Contact forces on a line: energy bounds for AAB, ABB and AABB with masses 6 : 1

Particles on a continuous line, at zero total momentum, have H = Σpᵢ²/2mᵢ − Σgᵢⱼ δ(xᵢ − xⱼ), with ħ = 1, masses m_A = 6 and m_B = 1, and couplings g_AA = 2, g_AB = 1 and g_BB = 1. Like particles are bosons. Bound the bottom E of the spectrum of AAB, ABB and AABB, and test its stability.

Bounds given as decimals are rounded outwards (lower ones down, upper ones up), and decimal values of ε down. Percentages come from the printed numbers.

Pairs. If the kinetic energy is shared out as Σaᵢⱼpᵢⱼ², with pᵢⱼ conjugate to xᵢ − xⱼ, each attractive pair contributes at least −g²/4a. With μ the reduced mass, the naive a = 1/[2μ(N − 1)], for N particles, drops the pairs' overall motion, and Hall and Post's a = (mᵢ + mⱼ)/(2μΣm) does not. Their optimized version also mixes spectators' momenta into each pᵢⱼ (particles are numbered alphabetically). Percentages are gaps to the best upper bound, relative to its size.
For AAB, the attractive pairs AA and AB get a = (1/12, 7/24) and E ≥ −12 + 2 × (−6/7) = −96/7 (80%), or a = (2/13, 49/156) and E ≥ −13/2 + 2 × (−39/49) = −793/98 (6.2%). With p₁₂ = (p₁ − p₂)/2 and p₁₃ = (p₁ − p₃)/2 + (11/24)p₂, the shares can be a = (0.16568, 0.28248), rounded down, and E ≥ −7.806 (2.5%).
For ABB, the attractive pairs AB and BB get a = (7/24, 1/2) and E ≥ 2 × (−6/7) − 1/2 = −31/14 (50%), or a = (49/96, 1/4) and E ≥ 2 × (−24/49) − 1 = −97/49 (34%). With p₁₂ = (p₁ − p₂)/2 + (1/4)p₃ and p₂₃ = (p₂ − p₃)/2, the shares can be a = (0.4266, 0.5200), rounded down, and E ≥ −1.653 (12%).
For AABB, the attractive pairs AA, AB and BB get a = (1/18, 7/36, 1/3) and E ≥ −18 + 4 × (−9/7) − 3/4 = −669/28 (133%), or a = (1/7, 7/24, 1/7) and E ≥ −7 + 4 × (−6/7) − 7/4 = −341/28 (19%). With p₁₂ = (p₁ − p₂)/2, p₁₃ = (p₁ − p₃)/2 + (23/52)p₂ + (9/26)p₄ and p₃₄ = (p₃ − p₄)/2, the shares can be a = (0.16343, 0.24274, 0.30481), rounded down, and E ≥ −11.06 (7.7%).

Orderings. Cut space into the orderings of the particles, and split each contact's g into shares y and y′ for the two orderings that meet there. In one ordering, give the particles numbers u that step up by y from left to right. Completing the squares |∂ᵢΨ + 2mᵢuᵢΨ|², with Σmu shifted to 0, absorbs those shares and leaves the energy ε = −2[Σmu² − (Σmu)²/Σm], so E ≥ min ε. One choice is y = g/2. Another is Barta's, 2mᵢuᵢ = −∂ᵢ ln ψ for ψ = exp(−Σκᵢⱼ|xᵢ − xⱼ|) with κ = μg, and then ε is ψ's local energy. Mirror images are counted together.
For AAB, κ = 6 (AA) and 6/7 (AB).
ordering | ε for y = g/2 | 2mu from ψ | its ε
AAB | −102/13 | −48/7, 36/7, 12/7 | −372/49
ABA | −6 | −48/7, 0, 48/7 | −384/49
Halving is limited by AAB, where u = (0, 1, 3/2) and E ≥ −2[33/4 − (15/2)²/13] = −102/13 (3.0%). Barta's choice is limited by ABA, and gives E ≥ −384/49 (2.9%).
For ABB, κ = 6/7 (AB) and 1/2 (BB).
ordering | ε for y = g/2 | 2mu from ψ | its ε
ABB | −31/16 | −12/7, 5/14, 19/14 | −1.230
BAB | −1 | −19/14, 0, 19/14 | −1.842
Halving is limited by ABB, where u = (0, 1/2, 1) and E ≥ −2[5/4 − (3/2)²/8] = −31/16 (31%). Barta's choice is limited by BAB, and gives E ≥ −1.842 (25%).
For AABB, κ = 6 (AA), 6/7 (AB) and 1/2 (BB).
ordering | ε for y = g/2 | 2mu from ψ | its ε
AABB | −325/28 | −54/7, 30/7, 17/14, 31/14 | −271/28
ABAB | −55/7 | −54/7, −1/2, 6, 31/14 | −295/28
ABBA | −55/4 | −54/7, −1/2, 1/2, 54/7 | −10.17
BAAB | −10 | −31/14, −6, 6, 31/14 | −10.91
Halving is limited by ABBA, where u = (0, 1/2, 1, 3/2) and E ≥ −2[59/4 − (21/2)²/14] = −55/4 (34%). Barta's choice is limited by BAAB, and gives E ≥ −10.91 (6.2%).

Best shares. Maximizing min ε, with y + y′ ≥ g at each contact, is a convex problem, whose solution is rounded here. The last column compares its multipliers with the orderings' probabilities in the best one-term trial state shown below, each rounded so that they add up to 1. For AAB:
ordering | y | ε | probability
AAB | 1, 0.437 | −7.621 | 0.887 / 0.889
ABA | 0.563, 0.563 | −7.608 | 0.113 / 0.111
So E ≥ −7.621, and with six decimals in y, E ≥ −7.61933 (0.0021%, 0.04 s).
For ABB:
ordering | y | ε | probability
ABB | 0.391, 0.5 | −1.483 | 0.559 / 0.591
BAB | 0.609, 0.609 | −1.484 | 0.441 / 0.409
So E ≥ −1.484, and with six decimals in y, E ≥ −1.4831 (0.60%, 0.01 s).
For AABB:
ordering | y | ε | probability
AABB | 1, 0.334, 0.5 | −10.28 | 0.419 / 0.439
ABAB | 0.466, 0.666, 0.604 | −10.29 | 0.194 / 0.193
ABBA | 0.396, 0.5, 0.396 | −10.27 | 0.027 / 0.027
BAAB | 0.534, 1, 0.534 | −10.28 | 0.360 / 0.341
So E ≥ −10.29, and with six decimals in y, E ≥ −10.2785 (0.091%, 0.02 s).

Upper bounds. The state exp(−Σ c × gap between neighbours) is continuous if each rate c depends only on the two groups that the gap separates, and an ordering then has weight Π1/c, as does its mirror image.
For AAB, ψ has c = 48/7 (A|AB) and 12/7 (B|AA), and the weighted mean of its ε gives E ≤ −160/21. A sum of six such terms gives −7.61917 (0.01 s).
For ABB, ψ has c = 12/7 (A|BB) and 19/14 (B|AB), and the weighted mean of its unrounded ε gives E ≤ −1.466. Rates (1.8, 1.3) give −1.4713, and a sum of six such terms gives −1.4743 (0.09 s).
For AABB, ψ has c = 54/7 (A|ABB), 31/14 (B|AAB), 24/7 (AA|BB) and 115/14 (AB|AB), and the weighted mean of its unrounded ε gives E ≤ −10.25. Rates (7.8, 2.2, 3.6, 8.2) give −10.2654, and a sum of six such terms gives −10.2692 (0.9 s).

Result. The same method bounds the fragments, whose energies are the break-up thresholds. For AAB, −7.61933 ≤ E ≤ −7.61917. The thresholds obey E(AA) ≥ −6 and E(AB) ≥ −3/7, so AAB is stable by at least 1.6. For ABB, −1.4831 ≤ E ≤ −1.4743. The thresholds obey E(AB) ≥ −3/7 and E(BB) ≥ −1/4, so ABB is stable by at least 1.0. For AABB, −10.2785 ≤ E ≤ −10.2692. The thresholds obey E(AAB) ≥ −7.6194, E(BB) + E(AA) ≥ −6.2500, E(ABB) ≥ −1.4831 and E(AB) + E(AB) ≥ −0.8572, so AABB is stable by at least 2.6.